A Delsarte–Yudin test of the harmonic frame {0, 1, 3, 8, 12, 18} modulo 31 as a ground state of exp(−2r)/r on ℂP⁵

N = 31 pure states of a system with 6 levels act as classical particles. Unit vectors x and y have the distance r = √(1 − |⟨x,y⟩|²). The energy E sums exp(−2r)/r over all 465 pairs, and E₀ is its minimum. The candidate is the states with amplitudes ω^(ja)/√6, where ω = exp(2πi/31), a runs over 0, 1, 3, 8, 12, 18, and j = 0, …, 30.

Bounds are rounded outwards (lower ones down, upper ones up).

Among the a, the differences 1, 2, …, 15 modulo 31 occur 1, 1, 1, 1, 1, 1, 1, 1, 1, 1, 1, 1, 1, 1, 1 times. So |Σ ω^(ja)|² = 5, 5, 5, 5, 5, 5, 5, 5, 5, 5, 5, 5, 5, 5, 5 for j = 1, …, 15, and dividing by 36 gives the squared overlaps.

Write exp(−2r)/r as f(t), with t = |⟨x,y⟩|². The zonal polynomials of ℂP⁵ are P₁ = (6t − 1)/5, P₂ = (28t² − 14t + 1)/15, P₃ = (120t³ − 108t² + 24t − 1)/35, … Decimals are calculated from unrounded values, and then rounded.
t | partners n | f | P₁ | P₂ | P₃
5/36 | 30 | 0.16844338 | −1/30 | −131/4860 | 1111/68040
So E/N = ½ Σ n f = 2.526651. The candidate's structure factors S_k = 1 + Σ n P_k are S₁ = 0, S₂ = 31/162, S₃ = 3379/2268, so it's a 1-design. Any configuration's S_k are sums of squares, and for h = Σ c_k P_k,
2E/N = 31c₀ − h(1) + Σ n (f − h) + Σ_(k≥1) c_k S_k.
A bound needs h ≤ f and c₁, c₂, … ≥ 0.

Equality needs h to touch f at the candidate's value of t, tangentially. That takes degree 1, which the design's strength covers. At t = 5/36, f = 0.16844338 and f′ = 0.27932578, so the tangent is h = 0.17620243 + 0.23277149 P₁. The slack f − h = (t − 5/36)² f⁽²⁾(ξ)/2 is nonnegative, like every derivative of f.

Hence E₀/N ≥ (31c₀ − h(1))/2 ≈ (31 × 0.17620243 − 0.40897392)/2. Both slack sums vanish exactly on the candidate, so it is a ground state, and 2.526650 ≤ E₀/N ≤ 2.526651. Newton's products have no negative coefficient on P₁, P₂, …, so the proof works for every f with nonnegative derivatives: the candidate is universally optimal in Cohn and Kumar's sense.